Ising model on the edge-decorated honeycomb lattice, with J₁, J₂, J₃, J₄, J₅ and J₆′

The infinite edge-decorated honeycomb lattice has sites (2,0), (0,2) of type A and (3,0), (1,1), (0,3) of type B, repeated with periods (2,2) and (−2,4), with metric R² = x² + xy + y². Each site has a spin σ = ±1, and H = Σ J σᵢσⱼ, counting each pair once, with couplings labelled by symmetry class.

class | R² | example | pairs per site
1 | 1 | (2,0) to (1,1), A–B | 6/5
2 | 3 | (3,0) to (1,1), B–B | 6/5
3 | 4 | (2,0) to (0,2), A–A | 3/5
4 | 7 | (0,2) to (3,0), A–B | 12/5
5 | 9 | (3,0) to (0,3), B–B | 6/5
6′ | 12 | (3,0) to (−1,2), B–B, a site at its midpoint | 6/5

Bound the ground-state energy per site, E₀, for (J₁, J₂, J₃, J₄, J₅, J₆′) = (3, −1, 1, −1, −1, 1), (5, 1, −2, −1, 2, 1), (−12, 4, −3, 1, 2, 1) and (3, 2, −3, 1, 2, 2).

With spatial averages C = ⟨σᵢσⱼ⟩, the energy per site is E = (6/5)J₁C₁ + (6/5)J₂C₂ + (3/5)J₃C₃ + (12/5)J₄C₄ + (6/5)J₅C₅ + (6/5)J₆′C₆′. An inequality that holds in every state of a small cluster can be averaged over all the cluster's symmetry images. That makes it a linear constraint on these moments in any configuration, periodic or not. Below, a, b, c, … are the values on a cluster's sites, in order, and brackets give the classes of their pairs. Each step adds a constraint that the last optimum violates, and minimizes E again. The steps were picked from a wider search, with the final certificate known.

For (3, −1, 1, −1, −1, 1), E = (18/5)C₁ − (6/5)C₂ + (3/5)C₃ − (12/5)C₄ − (6/5)C₅ + (6/5)C₆′. Term by term, E ≥ −51/5 at the moments (C₁, C₂, C₃, C₄, C₅, C₆′) = (−1, 1, −1, 1, 1, −1).
On the right triangle a (1,−2), b (3,0), c (1,1) [bc in class 2; ac in 5; ab in 6′], ⟨(a+b−c)²⟩ = 3 − 2C₂ − 2C₅ + 2C₆′ ≥ 1, as the sum is odd, so L₁ = 1 − C₂ − C₅ + C₆′ ≥ 0. It was −2 at the last optimum; now linear programming gives E ≥ −39/5 at (−1, 1, −1, 1, 1, 1).
On the straight row a (2,0), b (1,1), c (0,2) [ab, bc in 1; ac in 3], (a+b+c)² ≥ 1 gives L₂ = 1 + 2C₁ + C₃ ≥ 0. It was −2; now E ≥ −33/5 at (−1, 1, 1, 1, 1, 1).
On (3,0), (1,1), (0,2) [bc in 1; ab in 2; ac in 4], (b+c−a)² ≥ 1 gives L₃ = 1 + C₁ − C₂ − C₄ ≥ 0. It was −2, but (−1, −1, 1, 1, 1, −1) still reaches −33/5.
On (2,−1), (3,0), (0,2) [ab in 2; ac, bc in 4], (a+b−c)² ≥ 1 gives L₄ = 1 + C₂ − 2C₄ ≥ 0. It was −2; now E ≥ −5 at (−1, −1/3, 1, 1/3, 1, −1/3).
On (2,0), (3,0), (1,1) [ab, ac in 1; bc in 2], (a+b+c)² ≥ 1 gives L₅ = 1 + 2C₁ + C₂ ≥ 0. It was −4/3; now E ≥ −21/5 at (−1/2, 0, 0, 1/2, 1, 0).
The certificate is E + 21/5 = (6/5)L₁ + (3/5)L₂ + (6/5)L₃ + (3/5)L₄ + (3/5)L₅, in which no term is negative. From above, a search of periodic cells suggests σ = −1 only at (0,−2), (2,−1), (3,0), (−2,1), (7,1), (0,2), (1,4), (1,7), with periods (4,4), (−4,8) (20-site cell). Per cell 18 of 24, 12 of 24, 6 of 12, 12 of 48, 12 of 24 and 24 of 24 pairs are antiparallel, and the moments are (−1/2, 0, 0, 1/2, 0, −1), so E₀ = −21/5.
Relative to the ordering energy (a uniformly random configuration’s energy minus this one’s), 21/5, the gap went 143%, 86%, 57%, 57%, 19%, 0, and dropping one constraint reopens it to 29% (L₁), 14% (L₂), 57% (L₃), 19% (L₄) or 19% (L₅). The simpler choice of σ = −1 only where x − y ≡ 0, 3, 8, 10 mod 12 (10-site cell) has moments (−2/3, 1/3, 1/3, 0, −1/3, −1/3), so the certificate's nonzero terms are L₁ = 2/3 and L₄ = 4/3, and it lies (6/5)·(2/3) + (3/5)·(4/3) = 8/5 above the lower bound.

For (5, 1, −2, −1, 2, 1), E = 6C₁ + (6/5)C₂ − (6/5)C₃ − (12/5)C₄ + (12/5)C₅ + (6/5)C₆′. With L₁ to L₅, E ≥ −9 at (−1/2, 0, 1, 1/2, −1, −1).
On (1,−2), (−2,1), (1,1) [all pairs in class 5], (a+b+c)² ≥ 1 gives L₆ = 1 + 3C₅ ≥ 0. It was −2; now E ≥ −37/5 at (−1/2, 0, 1, 1/2, −1/3, −1).
On (2,0), (3,0), (0,2) [ab in 1; ac in 3; bc in 4], (a+b−c)² ≥ 1 gives L₇ = 1 + C₁ − C₃ − C₄ ≥ 0. It was −1; now E ≥ −31/5 at (−1/2, 0, 0, 1/2, −1/3, −1).
On the sites of L₁, (a+b+c)² ≥ 1 gives L₈ = 1 + C₂ + C₅ + C₆′ ≥ 0. It was −1/3; now E ≥ −6 at (−2/3, 1/3, 1/3, 0, −1/3, −1).
On (3,0), (1,1), (−1,2) [ab, bc in 2; ac in 6′], (a−b+c)² ≥ 1 gives L₉ = 1 − 2C₂ + C₆′ ≥ 0. It was −2/3; now E ≥ −88/15 at (−5/9, 1/9, 1/9, 1/3, −1/3, −7/9).
On a (2,−1), b (3,0), c (1,1), d (−1,2), e (0,3) [ab, ac, bc, cd, ce, de in 2; ad, be in 5; ae, bd in 6′], ⟨(a+b−c+d+e)²⟩ = 5 − 4C₂ + 4C₅ + 4C₆′ ≥ 1, so L₁₀ = 1 − C₂ + C₅ + C₆′ ≥ 0. It was −2/9; now E ≥ −29/5 at (−1/2, 0, 0, 1/2, −1/3, −2/3).
The certificate is E + 29/5 = (6/5)L₃ + (9/5)L₅ + (2/5)L₆ + (6/5)L₇ + (9/10)L₈ + (3/10)L₁₀. Take σ = +1 only where 4x − y ≡ 0, 2, 9, 12, 15, 22 mod 24 (20-site cell). Per cell 18 of 24, 12 of 24, 6 of 12, 12 of 48, 16 of 24 and 20 of 24 pairs are antiparallel, which matches the optimum, so E₀ = −29/5.
Relative to the ordering energy, 29/5, the gap went 55%, 28%, 6.9%, 3.4%, 1.1%, 0, and dropping one constraint reopens it to 10% (L₅), 14% (L₆), 21% (L₇) or 1.1% (L₁₀). Dropping just L₃ or L₈ costs nothing. For general couplings the multipliers are (3J₃ − 12J₄)/5 on L₃, (3J₁ + 6J₄)/5 on L₅, (2J₅ − 2J₆′)/5 on L₆, −3J₃/5 on L₇, (6J₂ + 3J₃ + 6J₆′ − 3J₁ − 18J₄)/10 on L₈ and (3J₁ − 6J₂ − 3J₃ + 18J₄ + 6J₆′)/10 on L₁₀. Varying J₄ alone, the proof holds for −7/6 ≤ J₄ ≤ −1/2. Above −1/2 the structure is beaten by σ = −1 only where x − y ≡ 0, 3, 8, 10 mod 12 (10-site cell), with moments (−2/3, 1/3, 1/3, 0, −1/3, −1/3).

For (−12, 4, −3, 1, 2, 1), E = −(72/5)C₁ + (24/5)C₂ − (9/5)C₃ + (12/5)C₄ + (12/5)C₅ + (6/5)C₆′. With L₁ to L₁₀, E ≥ −119/5 at (1, −1, 1, −1, −1/3, 1/3).
On the sites of L₅, (b+c−a)² ≥ 1 gives L₁₁ = 1 − 2C₁ + C₂ ≥ 0. It was −2; now E ≥ −67/5 at (1, 1, 1, −1, −1/3, 1).
On the sites of L₇, (b+c−a)² ≥ 1 gives L₁₂ = 1 − C₁ − C₃ + C₄ ≥ 0. It was −2; now E ≥ −52/5 at (2/3, 1/3, −2/3, −1, −1/3, −1/3).
On the sites of L₂, (a−b+c)² ≥ 1 gives L₁₃ = 1 − 2C₁ + C₃ ≥ 0. It was −1; now E ≥ −10 at (1/2, 0, 0, −1/2, −1/3, −2/3).
The certificate is E + 10 = (2/5)L₆ + (3/10)L₈ + (9/10)L₁₀ + (27/5)L₁₁ + (12/5)L₁₂ + (3/5)L₁₃. Take σ = +1 only where 4x − y ≡ 0, 3, 4, 8, 9, 12 mod 24 (20-site cell). Per cell 6 of 24, 12 of 24, 6 of 12, 36 of 48, 16 of 24 and 20 of 24 pairs are antiparallel, which matches the optimum, so E₀ = −10.
Relative to the ordering energy, 10, the gap went 138%, 34%, 4.0%, 0, and dropping one constraint reopens it to 8.0% (L₆), 2.0% (L₈), 2.0% (L₁₀), 54% (L₁₁), 34% (L₁₂) or 4.0% (L₁₃). As C₁ = 1/2 + (1/4)L₈ − (1/4)L₁₀ − (1/2)L₁₁, any configuration within ε of E₀ has 1/2 − (5/18)ε ≤ C₁ ≤ 1/2 + (5/6)ε.

For (3, 2, −3, 1, 2, 2), E = (18/5)C₁ + (12/5)C₂ − (9/5)C₃ + (12/5)C₄ + (12/5)C₅ + (12/5)C₆′. With L₁ to L₁₃, E ≥ −15/2 at (−1/2, 0, 1/2, −1, −1/3, −2/3).
On (2,0), (3,0), (−1,2) [ab in 1; ac in 4; bc in 6′], (a+b+c)² ≥ 1 gives L₁₄ = 1 + C₁ + C₄ + C₆′ ≥ 0. It was −7/6; now E ≥ −31/5 at (−1/3, −1/3, 1, −1/3, −1/3, −1/3).
On a (2,−1), b (2,0), c (3,0), d (−1,2), e (0,3) [ab, bc in 1; ac, de in 2; bd, be in 4; ad, ce in 5; ae, cd in 6′], ⟨(a+b+c+d+e)²⟩ = 5 + 4C₁ + 4C₂ + 4C₄ + 4C₅ + 4C₆′ ≥ 1, so L₁₅ = 1 + C₁ + C₂ + C₄ + C₅ + C₆′ ≥ 0. It was −2/3; now E ≥ −5 at (−2/3, 1/3, 1, −2/3, −1/3, 1/3).
On (2,0), (3,0), (0,3) [ab in 1; ac in 4; bc in 5], (a+b+c)² ≥ 1 gives L₁₆ = 1 + C₁ + C₄ + C₅ ≥ 0. It was −2/3; now E ≥ −24/5 at (−1/2, 0, 1, −1/2, 0, 0).
On a (2,−1), b (2,0), c (3,0), d (1,1), e (−1,2), f (0,3) [ab, bc, bd in 1; ac, ad, cd, de, df, ef in 2; be, bf in 4; ae, cf in 5; af, ce in 6′], ⟨(a+2b+c+d+e+f)²⟩ = 9 + 12C₁ + 12C₂ + 8C₄ + 4C₅ + 4C₆′ ≥ 1, so L₁₇ = 2 + 3C₁ + 3C₂ + 2C₄ + C₅ + C₆′ ≥ 0. It was −1/2; now E ≥ −33/7 at (−3/7, 1/7, 1, −3/7, −1/7, −1/7).
The certificate is E + 33/7 = (18/35)L₇ + (12/35)L₁₄ + (66/35)L₁₅ + (12/35)L₁₆ + (6/35)L₁₇ + (9/7)(1 − C₃). Take σ = +1 only at (0,−3), (1,−2), (−4,−1), (−1,−1), (2,−1), (−3,0), (3,0), (−5,1), (1,1), (7,1), (5,2), (0,3), (6,3), (1,4), (−1,5), with periods (10,−2), (2,8) (35-site cell). Per cell 30 of 42, 18 of 42, 0 of 21, 60 of 84, 24 of 42 and 24 of 42 pairs are antiparallel, which matches the optimum, so E₀ = −33/7.
Relative to the ordering energy, 33/7, the gap went 59%, 32%, 6.1%, 1.8%, 0, and dropping one constraint reopens it to 6.1% (L₇), 3.2% (L₁₄), 13% (L₁₅), 3.2% (L₁₆) or 1.8% (L₁₇). For general couplings the multipliers are (18J₁ − 6J₂ − 48J₄ + 6J₅ + 6J₆′)/35 on L₇, (12J₁ − 18J₂ + 24J₄ − 24J₅ + 18J₆′)/35 on L₁₄, (6J₂ + 36J₅ + 36J₆′ − 18J₁ − 36J₄)/35 on L₁₅, (12J₁ − 18J₂ + 24J₄ + 18J₅ − 24J₆′)/35 on L₁₆, (6J₁ + 12J₂ + 12J₄ − 12J₅ − 12J₆′)/35 on L₁₇ and (6J₂ + 48J₄ − 18J₁ − 21J₃ − 6J₅ − 6J₆′)/35 on (1 − C₃). Varying J₂ alone, the proof holds for 3/2 ≤ J₂ ≤ 8/3. Above 8/3 the structure is beaten by σ = +1 only where 4x − y ≡ 0, 3, 6, 9, 12, 18 mod 24 (20-site cell), with moments (−1/3, 0, 1, −1/3, −1/3, 0).

The searches whose results were kept took 0.5 s.